Bounds along a uniform stretch of Li₂H⁵⁺ (equilateral triangle)

Two electrons move in the continuum around fixed nuclei: Li(1), Li(2) and H form an equilateral triangle of side R. In atomic units Ĥ = h₁ + h₂ + 1/r₁₂ + 15/R, with h = −∇²/2 − 3/r_Li(1) − 3/r_Li(2) − 1/r_H, and the last term of Ĥ is the Coulomb energy among the centres. The point group is C2v, with Li(1) at (0, 0.50, −0.12)R, Li(2) at (0, −0.50, −0.12)R and H at (0, 0, 0.74)R. Enclose the lowest singlet and triplet at R = 0.6, 1 and 2, and the two-electron levels between those sizes.

Bounds are rounded outwards (lower ones down, upper ones up), with a²L rounded down and the tangents' coefficients up. Gaps come from the printed numbers.

Certified lower bounds on the lowest few levels of h are:

R | 1a₁ | 1b₂ | 2a₁ | 3a₁ | 1b₁
0.6 | −12.195 | −7.238 | −5.547 | −4.203 | −5.063
1 | −9.283 | −7.269 | −4.841 | −3.544 | −4.321
2 | −6.623 | −6.419 | −3.631 | −3.205 | −3.168

The electrons' repulsion is positive, so filling those levels gives a lower bound, called bare. Bazley's bound restores part of the repulsion, by the Cauchy–Schwarz inequality 1/r₁₂ ≥ (Q r₁₂ Q)⁻¹ on a set Q of orbital pairs. Correlated Gaussians give the upper bound. If that lies below Bazley's bound ρ on the next level of the same symmetry (or a later one, if several are treated together), their residual, weighted by the inverse kinetic energy, gives a third lower bound (Temple and Lehmann). The lowest singlet has no node and so is totally symmetric, while for other spins the lower bounds are taken over every symmetry and Gaussians are tried in the likeliest. The leading configurations' weights are uncertified. These first tables omit the Coulomb energy among the centres, and give in brackets the gap to the upper bound as a share of the trial function's mean electron repulsion W.

R | lowest singlet found | W | bare | Bazley | ρ | best enclosure
0.6 | ¹A₁ (1a₁)² 99% | 1.937 | −24.390 | −22.483 (6.6%) | −16.397 | [−22.35586021, −22.35585156] (0.00045%)
1 | ¹A₁ (1a₁)² 98% | 1.382 | −18.566 | −17.150 (5.5%) | −13.253 | [−17.0742240, −17.0742129] (0.00080%)
2 | ¹A₁ (1a₁)² 66%, (1b₂)² 33% | 0.548 | −13.246 | −12.563 (1.9%) | −9.582 (above two levels) | [−12.552465, −12.552443] (0.0040%)

R | lowest triplet found | W | bare | Bazley | ρ | best enclosure
0.6 | ³B₂ 1a₁ 1b₂ over 99% | 1.240 | −19.433 | −18.190 (2.2%) | −14.5 | [−18.1624061, −18.1623738] (0.0026%)
1 | ³B₂ 1a₁ 1b₂ over 99% | 0.954 | −16.552 | −15.596 (1.9%) | −11.577 | [−15.5775540, −15.5775423] (0.0012%)
2 | ³B₂ 1a₁ 1b₂ over 99% | 0.515 | −13.042 | −12.524 (1.3%) | −9.452 | [−12.5172505, −12.5172381] (0.0024%)

R | triplet − singlet with Bazley's bounds | with the best
0.6 | [4.16585156, 4.3206262] | [4.19344546, 4.19348641]
1 | [1.4782129, 1.5724577] | [1.4966589, 1.4966817]
2 | [0.028443, 0.0457619] | [0.0351925, 0.0352269]

Scaling lengths by R turns R²Ĥ into a kinetic energy plus R times a fixed potential, so for the total energy R²E is concave. At each size a, adding the centres' unrounded energy gives totals L ≤ E ≤ U. Chords of a²L bound R²E from below, and the trial function, of kinetic energy T, gives the tangent a²T + a(U − T)R from above. U is raised by 0.0001, which covers the rounding of T for R ≥ a/2.

a | singlet [L, U] | T | a²L | tangent | halfway to the next size
0.6 | [2.6441, 2.6443] | 11.0243 | 0.9518 | 3.9688 − 5.0280R | E(0.8) ∈ [−0.88, −0.09]
1 | [−2.0743, −2.0741] | 7.9941 | −2.0743 | 7.9941 − 10.0682R | E(1.5) ∈ [−5.0, −3.1]
2 | [−5.0525, −5.0523] | 8.7009 | −20.2100 | 34.8036 − 27.5064R | —

a | triplet [L, U] | T | a²L | tangent | halfway to the next size
0.6 | [6.8375, 6.8378] | 13.0578 | 2.4615 | 4.7009 − 3.7320R | E(0.8) ∈ [1.4, 2.6]
1 | [−0.5776, −0.5774] | 10.5890 | −0.5776 | 10.5890 − 11.1664R | E(1.5) ∈ [−4.6, −2.7]
2 | [−5.0173, −5.0171] | 9.0002 | −20.0692 | 36.0008 − 28.0346R | —